Weighted clusters for the transverse-field Ising ferromagnet on the triangular kagome lattice, J = (−0.6, −1), h = 2

Spins 1/2 with Pauli matrices X, Y, Z sit on the infinite triangular kagome lattice (a kagome lattice with a small triangle set into each triangle). Its 2D cell has nine sites (A1 to A3, B1 to B6), and B5(0,−1) is B5 shifted by (0,−1) cells. Each cell's 18 bonds form two symmetry classes:
class 1, J₁ = −0.6: A1–B1, A1–B3, A1–B5(0,−1), A1–B6(0,−1), A2–B1, A2–B2, A2–B4, A2–B5, A3–B2, A3–B3, A3–B4(−1,0), A3–B6(−1,0) (making a connected net)
class 2, J₂ = −1: B1–B2, B1–B3, B2–B3, B4–B5, B4–B6, B5–B6 (making triangles)
H = Σ J ZᵢZⱼ − h Σ Xᵢ counts each bond once, with h = 2. Bound the ground-state energy per site, e.

Bounds are rounded outwards (lower ones down, upper ones up). Unless stated otherwise, gaps and percentages come from the printed numbers.

Let z₁, z₂ be the means of ⟨ZZ⟩ over each class and x(A), x(B) those of ⟨X⟩ over each letter's sites. Then e = −0.8 z₁ − (2/3)z₂ − (2/3)x(A) − (4/3)x(B). A site's X term anticommutes with its half of its bonds, of norm 1.2 at an A site and 1.6 at a B site. Their squares add, so e ≥ −(1/3)√(2² + 1.2²) − (2/3)√(2² + 1.6²) ≥ −2.4850.

Any state bounds e from above. These repeat a unit along the given cell vectors, perhaps with commuting or disjoint gates on top, so that interval arithmetic can evaluate them on the infinite lattice.
optimized unit | repeated by | e ≤
nine unentangled spins | (1,0) (0,1) | −2.1539
nine spins with 18 commuting gates exp(−iθSᶻSᶻ), one a bond, in local axes | (1,0) (0,1) | −2.1878
one 15-site and one 12-site cluster | (1,0) (1,−3) | −2.1916
one 9-site cluster joined by two 4-site gates | (1,0) (0,1) | −2.2035

For Anderson's cluster bound, spread one cell's total couplings, −7.2 for z₁, −6 for z₂, −6 for x(A) and −12 for x(B), over the matching terms in a cluster, to make an operator W. Averaged over its symmetry copies, ⟨W⟩ = 9e in the ground state, so e ≥ λ/9 for its lowest eigenvalue λ. The weights can be tuned, and other terms added with weights that cancel over equivalent places, since neither changes that average. These are six of 50 clusters tried with tuned weights, each the best trade-off of bound and simplicity in its size range, except IV, picked as a weaker contrast:
I, B1 with its four neighbours: B1, B2, B3, A1, A2
II, A1 with its four neighbours and two further sites: A1, B1, B3, B5(0,−1), B6(0,−1), B2, A2
III, B1 with its four neighbours and four further sites: B1, B2, B3, A3, B4(−1,0), B6(−1,0), B5(−1,0), A1, A2
IV, A1 with its four neighbours and four further sites: A1, B1, B3, B5(0,−1), B6(0,−1), A2, A3, A2(0,−1), A3(1,−1)
V, A1 with its four neighbours and six further sites: A1, B1, B3, B5(0,−1), B6(0,−1), B2, B4(0,−1), A2, A3, A2(0,−1), A3(1,−1)
VI, a class-2 triangle with its three neighbours and six further sites: B1, B2, B3, A1, A2, A3, B4, B5, B4(−1,0), B5(0,−1), B6(−1,0), B6(0,−1)

The table has certified lower bounds on e, with the number of free weights in brackets. The gap is from a row's best bound to the best trial state's energy, relative to that energy's magnitude, 2.2035.
cluster | sites | bonds by class | equal weights | tuned weights | added pair terms | added three-site terms | gap | seconds
I | 5 | 4+3 | −2.2784 | −2.2660 (3) | −2.2660 (7) | −2.2660 (18) | 2.8% | 0.1
II | 7 | 6+4 | −2.2827 | −2.2376 (13) | −2.2330 (41) | −2.2323 (153) | 1.3% | 1
III | 9 | 8+6 | −2.2612 | −2.2281 (10) | −2.2266 (34) | −2.2266 (143) | 1.0% | 3
IV | 9 | 8+2 | −2.3019 | −2.2671 (2) | −2.2621 (7) | −2.2620 (18) | 2.7% | 0.7
V | 11 | 12+6 | −2.2440 | −2.2227 (5) | −2.2207 (17) | −2.2207 (63) | 0.78% | 2
VI | 12 | 12+6 | −2.2796 | −2.2215 (3) | −2.2212 (7) | not run | 0.80% | 3
On V, tuned weights close 53% of the gap from −2.2440, added pair terms 4.9% and added three-site terms none. The 7 sites of II beat the 9 of IV by 0.0297.

Number the sites of V from 1 to 11. Each row's terms share its weight evenly.
for | terms | equal weight | mean in a ground state of that W | tuned weight
z₁ | 1–2, 1–3, 1–4, 1–5 | −2.4 | 0.404 | −5.5
z₁ | 2–8, 3–9, 4–10, 5–11 | −2.4 | 0.369 | −1.7
z₁ | 6–8, 6–9, 7–10, 7–11 | −2.4 | 0.367 | 0
z₂ | 2–3, 4–5 | −2 | 0.473 | −2.7
z₂ | 2–6, 3–6, 4–7, 5–7 | −4 | 0.471 | −3.3
x(A) | 1 | −1.2 | 0.783 | −5.2
x(A) | 8, 9, 10, 11 | −4.8 | 0.892 | −0.8
x(B) | 2, 3, 4, 5 | −8 | 0.782 | −10.2
x(B) | 6, 7 | −4 | 0.787 | −1.8
Equal weights let x(A) be 0.783 on site 1 but 0.892 on the equivalent site 8. Tuning gives these two terms the weights −5.2 and −0.20, and both means become 0.855 in a mixture of the tuned W's lowest states. With these rounded weights, interval Cholesky factorization proves W ≥ −20.0042, so e ≥ −2.2227.

That optimum still tells apart operators that the lattice makes equivalent. Added terms equalize the sets (a) and (b) in turn, each the best of up to four tried, using two of the twelve further free weights.
set | added terms | mean just before its turn | weight
(a) | Z₁Z₈, Z₁Z₉, Z₁Z₁₀, Z₁Z₁₁ | 0.243 | −0.45
(a) | Z₈Z₉, Z₁₀Z₁₁ | 0.348 | 0.45
(b) | Y₁Y₈, Y₁Y₉, Y₁Y₁₀, Y₁Y₁₁ | −0.020 | −0.2
(b) | Y₈Y₉, Y₁₀Y₁₁ | 0.010 | 0.2
The nine earlier weights are now −5.44, −1.5, −0.26, −2.53, −3.47, −5.62, −0.38, −9.86, −2.14. With this rounding, W ≥ −19.9879, so e ≥ −2.2209, a gain of 0.0018. With unrounded weights, the two steps bring 70% and 30% of the gain. The table's −2.2207 comes from a separate certificate, with all 17 free weights tuned to seven decimals.

The best lower bound is the table's entry for V with added pair terms, whose certificate isn't printed. So −2.2207 ≤ e ≤ −2.2035, which is 0.0496 to 0.0668 below the unentangled state's −2.1539. Quantum Monte Carlo on 900 sites at temperature 1/10 gives an uncertified −2.2090 ± 0.0006, 68% of the way from the lower bound to the upper.
uncertified mean | optimum of cluster V | best trial state | difference × coefficient in e
z₁ | 0.3578 | 0.3344 | 0.0187
z₂ | 0.4688 | 0.4631 | 0.0038
x(A) | 0.8561 | 0.8587 | −0.0017
x(B) | 0.7883 | 0.7911 | −0.0037
The last column adds up to 0.0171, which differs from cluster V's gap of 0.0172 owing to rounding.

Retuning cluster V, without added terms, at other values of h gives these bounds, beside its uncertified means:
h | e ≥ | z₁ | z₂ | x(A) | x(B)
0.5 | −1.5102 | 0.97 | 0.98 | 0.21 | 0.16
1 | −1.6420 | 0.86 | 0.89 | 0.41 | 0.33
1.5 | −1.8716 | 0.66 | 0.72 | 0.64 | 0.55
2.5 | −2.6571 | 0.21 | 0.32 | 0.94 | 0.90
3 | −3.1223 | 0.15 | 0.24 | 0.96 | 0.94
4 | −4.0853 | 0.10 | 0.16 | 0.98 | 0.97
Used as a trial state at another h, the original ground state has energy e + (−(1/3)x(A) − (2/3)x(B))(h − 2), which can't be below that row's bound. Since e ≤ −2.2035, h = 2.5 gives (1/3)x(A) + (2/3)x(B) ≤ (−2.6571 + 2.2035)/(−0.5) ≤ 0.908 and h = 1.5 gives (1/3)x(A) + (2/3)x(B) ≥ (−1.8716 + 2.2035)/0.5 ≥ 0.663.